Rydberg blockade on a 12-site fragment of the body-centred cubic lattice, at detuning Δ = 1.5

Among 12 atoms, the blockaded pairs are 1–5, 1–7, 2–5, 2–6, 2–7, 2–8, 3–6, 3–8, 4–7, 4–8, 5–9, 5–10, 5–11, 6–9, 6–11, 6–12, 7–10, 7–11, 8–11, 8–12. No such pair may be doubly excited. In units of half the Rabi frequency, H = −Σ σˣᵢ − Δk on the allowed configurations, where k counts excited atoms and Δ = 1.5. Bound the lowest energy E₀.

Bounds, including those on Hψ/ψ, ⟨k⟩ and the cliques' levels, are rounded outwards (lower ones down, upper ones up). Widths come from the printed bounds.

Keeping the blockade only inside the cliques {1,5}, {2,7}, {3}, {4}, {6,9}, {8,11}, {10}, {12} enlarges the space, which can only lower the energy. Each clique is then a superatom whose drive grows as √size, with lowest level −(1.5 + √(2.25 + 4×2))/2 > −2.351 and −(1.5 + √(2.25 + 4×1))/2 = −2, so E₀ ≥ −4×2.351 − 4×2 = −17.404.

Off-diagonal elements are ≤ 0, so E₀ ≥ min Hψ/ψ for any ψ > 0 (Barta). The N(k) configurations with k excitations leave at most F(k) atoms free to be excited. Take ψ = 1.45ᵏ. Then Hψ/ψ (last column) is lowest for an excited set that leaves the most free:
k | N | such a set | its free atoms | F | −k/1.45 − 1.5k − 1.45F ≥
0 | 1 | {} | {1…12} | 12 | −17.4
1 | 12 | {1} | {2,3,4,6,8…12} | 9 | −15.24
2 | 46 | {1,10} | {2,3,4,6,8,9,11,12} | 8 | −15.98
3 | 78 | {1,4,10} | {2,3,6,9,11,12} | 6 | −15.27
4 | 77 | {1,2,3,4} | {9,10,11,12} | 4 | −14.56
5 | 56 | {1,2,3,4,9} | {10,11,12} | 3 | −15.3
6 | 28 | {1,2,3,4,9,10} | {11,12} | 2 | −16.04
7 | 8 | {1,2,3,4,9,10,11} | {12} | 1 | −16.78
8 | 1 | {1,2,3,4,9,10,11,12} | {} | 0 | −17.52
So this ψ gives E₀ ≥ −17.52. From above, ψ = 2.1ᵏ weights the rows by N×4.41ᵏ ≈ 1, 52.9, 895, 6690, 29,124, 93,407, 205,963, 259,514, 143,057. The unrounded weights give ⟨k⟩ ≥ 6.500, so E₀ ≤ −(1.5 + 2/2.1)⟨k⟩ ≤ −15.94.

Now let ψ be any function of k. Barta gives E₀ ≥ −16.03 if every ratio r(k) = ψ(k+1)/ψ(k) has F(k)r(k) ≤ 16.03 − 1.5k − k/r(k−1). Rounding each down:
  r(0) = 16.03/12 → 1.335
  r(1) = (16.03 − 1.5 − 1/1.335)/9 → 1.531
  r(2) = (16.03 − 3 − 2/1.531)/8 → 1.465
  r(3) = (16.03 − 4.5 − 3/1.465)/6 → 1.58
  r(4) = (16.03 − 6 − 4/1.58)/4 → 1.874
  r(5) = (16.03 − 7.5 − 5/1.874)/3 → 1.953
  r(6) = (16.03 − 9 − 6/1.953)/2 → 1.978
  r(7) = (16.03 − 10.5 − 7/1.978)/1 → 1.991
and finally 16.03 − 12 − 8/1.991 ≈ 0.012 ≥ 0. This is a tridiagonal eigenproblem with squared off-diagonals (k+1)F(k) = 12, 18, 24, 24, 20, 18, 14, 8. Rayleigh's upper bound replaces F(k) by its mean (k+1)N(k+1)/N(k), giving 12, 2²×46/12 ≈ 15.3, 3²×78/46 ≈ 15.3, 4²×77/78 ≈ 15.8, 5²×56/77 ≈ 18.2, 6²×28/56 ≈ 18.0, 7²×8/28 ≈ 14.0, 8²×1/8 ≈ 8.00.

Or each excited atom brings its own factor:
atoms | neighbours | factor | true occupation ≈
1, 3, 10, 12 | 1: {5,7} | 1.85 | 0.80
4, 9 | 4: {7,8} | 1.85 | 0.80
2, 11 | 2: {5,6,7,8} | 1.85 | 0.80
5, 6, 7, 8 | 5: {1,2,9,10,11} | 0.39 | <0.0001
Of the 307 configurations, none is worse than the first of these three:
  none excited, all free: −8×1.85 − 4×0.39 ≥ −16.360
  {1,2,3,4,9,10,11,12} excited, none free: −12 − 8/1.85 ≥ −16.325
  {5,6,7,8} excited, none free: −6 − 4/0.39 ≥ −16.257
So E₀ ≥ −16.360, against −17.52 with one factor.

Barta's and Rayleigh's bounds, each optimized separately, with parameters counted after symmetry and widths relative to the 4.00015 that driving provably gains below −12:
  ψ(k), from the two tridiagonal eigenvalues (8 parameters): [−16.0270, −15.9506], 1.9%
  a factor per excited atom (4 parameters): [−16.3299, −16.0001], 8.2%
  × a function of k (11 parameters): [−16.0051, −16.0001], 0.12%
  × a factor per free atom (15 parameters): [−16.00071, −16.00015], 0.014%
  × second-neighbour pair factors (21 parameters): [−16.00063, −16.00015], 0.012%
  eigenvector (all 307 configurations): [−16.00016, −16.00015]

Eigenvectors also give E₀ ≥ −14.4344 at Δ = 1.25 and −17.6303 at 1.75. By concavity in Δ, the ground state's ⟨k⟩ lies between 4(16.00015 − 14.4344) = 6.263 and 4(17.6303 − 16.00015) = 6.5206.